Bounds from closed walks for the Hubbard model on a two-dimensional net with four-rings, 8-rings and four sites per cell at n = 1

Spin-½ electrons move on an infinite two-dimensional lattice with sites A, B, C and D in each cell. Each cell's bonds, with the far end's cell offset in brackets, are of two types:
  α: A–B, A–B(1,0)
  β: A–C, A–D, A–C(1,1), D–A(1,1)
Coordination numbers are 6 for A, and 2 for B, C and D.

  H = −Σ_bonds t T_ij + Σ_sites U d_i,

with T_ij = Σ_σ (c†_iσ c_jσ + h.c.), n_i = n_i↑ + n_i↓ and d_i = n_i↑ n_i↓. Here t = 1 and U = 3. There is n = 1 electron per site, and e is the ground-state energy per site. What do closed walks prove about e and ⟨d⟩?

Bounds are rounded outwards (lower ones down, upper ones up). Gaps come from the printed bounds, as does the percentage after “at least”, which is rounded down.

The Langer–Mattis bound. The lattice is bipartite, with A on one side and B, C and D on the other, so averaging over particle–hole conjugation makes every ⟨n_iσ⟩ = ½. Then b_iσ = (2n_i,−σ − 1)c_iσ has {b, b†} = 1 and ⟨{c, b†}⟩ = 0, so c and b obey Pauli's principle as two orbitals would. Since d = (c†b + b†c)/4 + n_σ/2, H is quadratic in them apart from U/4 per site, and a level ε of the hopping matrix gives the block [[ε, 0.375], [0.375, 0]] for each spin. Filling the negative levels gives
  e ≥ 0.75 − avg √(ε² + 0.5625),
where avg is the mean over that matrix's spectrum. The Fermi sea in a staggered magnetic field ±Δ has ⟨d_i⟩ = ¼ − m_i², m_i being its staggered shift of ⟨n_i↑⟩. With |U|m² ≥ 2Δm − Δ²/|U|,
  e ≤ 0.75 + Δ²/3 − avg √(ε² + Δ²).

At wave vector k the levels solve ε⁴ − (6 + 2 cos k₁ + 4 cos(k₁ + k₂))ε² = 0. Let w count the walks of j steps to each site. Then Σw², averaged over the start, is M_2j = avg ε^2j.
  From A, by j:
    1: 1 on D(−1,−1), B, C, D, B(1,0), C(1,1). Σw² = 6.
    2: 6 on A; 2 on A(−1,−1), A(1,1); 1 on A(−1,0), A(1,0). Σw² = 46.
    3: 8 on 4 sites; 7 on B, B(1,0); 2 on 8 sites; 1 on 10 sites. Σw² = 396.
    4: 46 on A; 24 on A(−1,−1), A(1,1); 12 on A(−1,0), A(1,0); 4 on A(−2,−2), A(−2,−1), A(0,−1), A(0,1), A(2,1), A(2,2); 1 on A(−2,0), A(2,0). Σw² = 3654.
    5: 70 on 4 sites; 58 on B, B(1,0); 28 on 8 sites; 16 on 8 sites; 13 on B(−1,0), B(2,0); 4 on 20 sites; 1 on 10 sites. Σw² = 35316.
  From B, by j:
    1: 1 on A(−1,0), A. Σw² = 2.
    2: 2 on B; 1 on D(−2,−1), D(−1,−1), B(−1,0), C(−1,0), D(−1,0), C, D, C(0,1), B(1,0), C(1,1). Σw² = 14.
    3: 7 on A(−1,0), A; 2 on A(−2,−1), A(−1,−1), A(0,1), A(1,1); 1 on A(−2,0), A(1,0). Σw² = 116.
    4: 14 on B; 9 on 8 sites; 8 on B(−1,0), B(1,0); 4 on B(−1,−1), B(1,1); 2 on 12 sites; 1 on 10 sites. Σw² = 1062.
    5: 58 on A(−1,0), A; 28 on A(−2,−1), A(−1,−1), A(0,1), A(1,1); 13 on A(−2,0), A(1,0); 4 on A(−3,−2), A(−3,−1), A(−2,−2), A(−1,1), A(0,−1), A(1,2), A(2,1), A(2,2); 1 on A(−3,0), A(2,0). Σw² = 10332.
  From C (and likewise D), by j:
    1: 1 on A(−1,−1), A. Σw² = 2.
    2: 2 on D(−1,−1), C; 1 on D(−2,−2), B(−1,−1), C(−1,−1), B(0,−1), B, D, B(1,0), C(1,1). Σw² = 16.
    3: 8 on A(−1,−1), A; 2 on A(−2,−2), A(1,1); 1 on A(−2,−1), A(−1,0), A(0,−1), A(1,0). Σw² = 140.
    4: 16 on D(−1,−1), C; 10 on 4 sites; 9 on 4 sites; 2 on 12 sites; 1 on 12 sites. Σw² = 1296.
    5: 70 on A(−1,−1), A; 28 on A(−2,−2), A(1,1); 16 on A(−2,−1), A(−1,0), A(0,−1), A(1,0); 4 on A(−3,−3), A(−3,−2), A(−1,−2), A(0,1), A(2,1), A(2,2); 1 on A(−3,−1), A(−2,0), A(1,−1), A(2,0). Σw² = 12492.
Carried on to j = 6, this gives M_2 = (6 + 2 + 2 × 2)/4 = 3, M_4 = (46 + 14 + 2 × 16)/4 = 23, M_6 = (396 + 116 + 2 × 140)/4 = 198, M_8 = (3654 + 1062 + 2 × 1296)/4 = 1827, M_10 = 17658 and M_12 = 176438.

In x = ε², the square root has negative even derivatives and positive odd ones. So Gauss's quadrature overestimates its mean, and Radau's, with an extra node at x = 0, underestimates it.
  One Gauss node, at M_2: e ≥ 0.75 − √(3 + 0.5625) ≥ −1.1375.
  One Radau node, at M_4/M_2 = 23/3 with weight M_2²/M_4 = 9/23, and Δ = 1.1: 0.75 + 121/300 − (14/23) × 1.1 − (9/23)√(23/3 + 1.21) gives e ≤ −0.6820.
More nodes are zeros of the orthogonal polynomials P_(j+1) = εP_j − a_j P_(j−1), with a_j = 3, 14/3, 65/42, 4593/910, 166698/99515, ≈4.7372. Numbers marked ≈ are rounded from exact fractions, which the later steps use. An equation with ≈ has rounded coefficients, and the nodes solve the exact one. Each sum is of weight × square root, and its bound is certified from unrounded values.
  Gauss, to M_6: 14x² − 129x + 65 = 0 at 0.53493 and 8.67935; 0.69733 × 1.04758 + 0.30267 × 3.04004 ≈ 1.65064, so e ≥ −0.9007.
  Radau, to M_8, Δ = 1.1: 65x² − 927x + 2817 = 0 at 4.39044 and 9.87110; 0.54349 × 1.10000 + 0.27484 × 2.36652 + 0.18167 × 3.32883 ≈ 1.85300, so e ≤ −0.6996.
  Gauss, to M_10: 1531x³ − 24399x² + 89982x − 11907 = 0 at 0.137401, 5.490991 and 10.308250; 0.591450 × 0.836601 + 0.268348 × 2.460384 + 0.140202 × 3.297082 ≈ 1.617304, so e ≥ −0.8674.
  Radau, to M_12, Δ = 1.09: x³ − 20.674x² + 126.33x − 213.08 ≈ 0 at 2.78477, 7.07673 and 10.81231; 0.52365 × 1.09000 + 0.16780 × 1.99321 + 0.21508 × 2.87486 + 0.09347 × 3.46416 ≈ 1.84736, so e ≤ −0.7013.
Walks of 16 steps give −0.8617 ≤ e ≤ −0.7015, and of 24 steps give −0.8605 ≤ e ≤ −0.7016, and of 32 steps give −0.8604 ≤ e ≤ −0.7016, in <0.1 s. By Radau's rule the lower formula is at most −0.8603.

Anderson's bound instead spreads one cell of H − μN over equivalent terms of an operator h on the sites A00 D00 A01 A11 B11 C11, numbered from 1, and takes its lowest level over all particle numbers. Sites are named by position, so B10 is site B of cell (1,0). The best weights, at μ = 1.5, round to
  h = −0.61 T_35 − 1.39 T_45 − 1.36(T_12 + T_16)/2 − 2.64(T_24 + T_46)/2 − 0.19 d_1 − 0.1 d_3 + 3.29 d_4 + 3 d_5 + 6(d_2 + d_6)/2 + 0.09 n_1 + 0.05 n_3 − 1.64 n_4 − 1.5 n_5 − 3(n_2 + n_6)/2.
With 0, 1, 2, … electrons the lowest levels are about 0.00, −3.99, −7.26, −8.77, −9.73, −10.300, −10.302, −10.303, −9.74, −8.78, −7.27, −3.99, 0.00. The proved minimum gives e ≥ [−10.3033 + 1.5 × 4]/4 ≥ −1.0759. A separate certificate, not shown, has less rounded coefficients, and its own minimum over all particle numbers gives −1.0755.
Below, U varies, and the best bounds' gap is relative to |upper bound|.
U | Langer–Mattis | cluster | upper bound | gap
0.75 | −1.0804 | −1.4572 | −1.0323 | 4.7%
1.5 | −0.9987 | −1.3160 | −0.9084 | 9.9%
3 | −0.8604 | −1.0755 | −0.7016 | 23%
6 | −0.6568 | −0.7404 | −0.4451 | 48%
12 | −0.4255 | −0.4273 | −0.2421 | 76%
The cluster is better in no row. At large U the two formulas tend to −6/|U| and −3/|U|.

At U = 3, a Hartree–Fock state (local spins up to 0.40, a net spin of 0.25 per site) improves the upper bound to −0.7228, so at least 13% of the gap between the two 32-step bounds lies on the upper side. Thus −0.8604 ≤ e ≤ −0.7228. The lower bound comes from walks of 32 steps, by a separate certificate that is not shown. Since e is concave in U with slope ⟨d⟩, the chord to U = 12 gives ⟨d⟩ ≥ (−0.4255 + 0.7228)/9 ≥ 0.033, and that to U = 0 gives ⟨d⟩ ≤ (−0.7228 + 1.1932)/3 ≤ 0.157. The bound −1.1932 at U = 0 is from the same Gauss rule. Uncertified, the lower formula's slope is 0.083, and the best trial state has 0.122.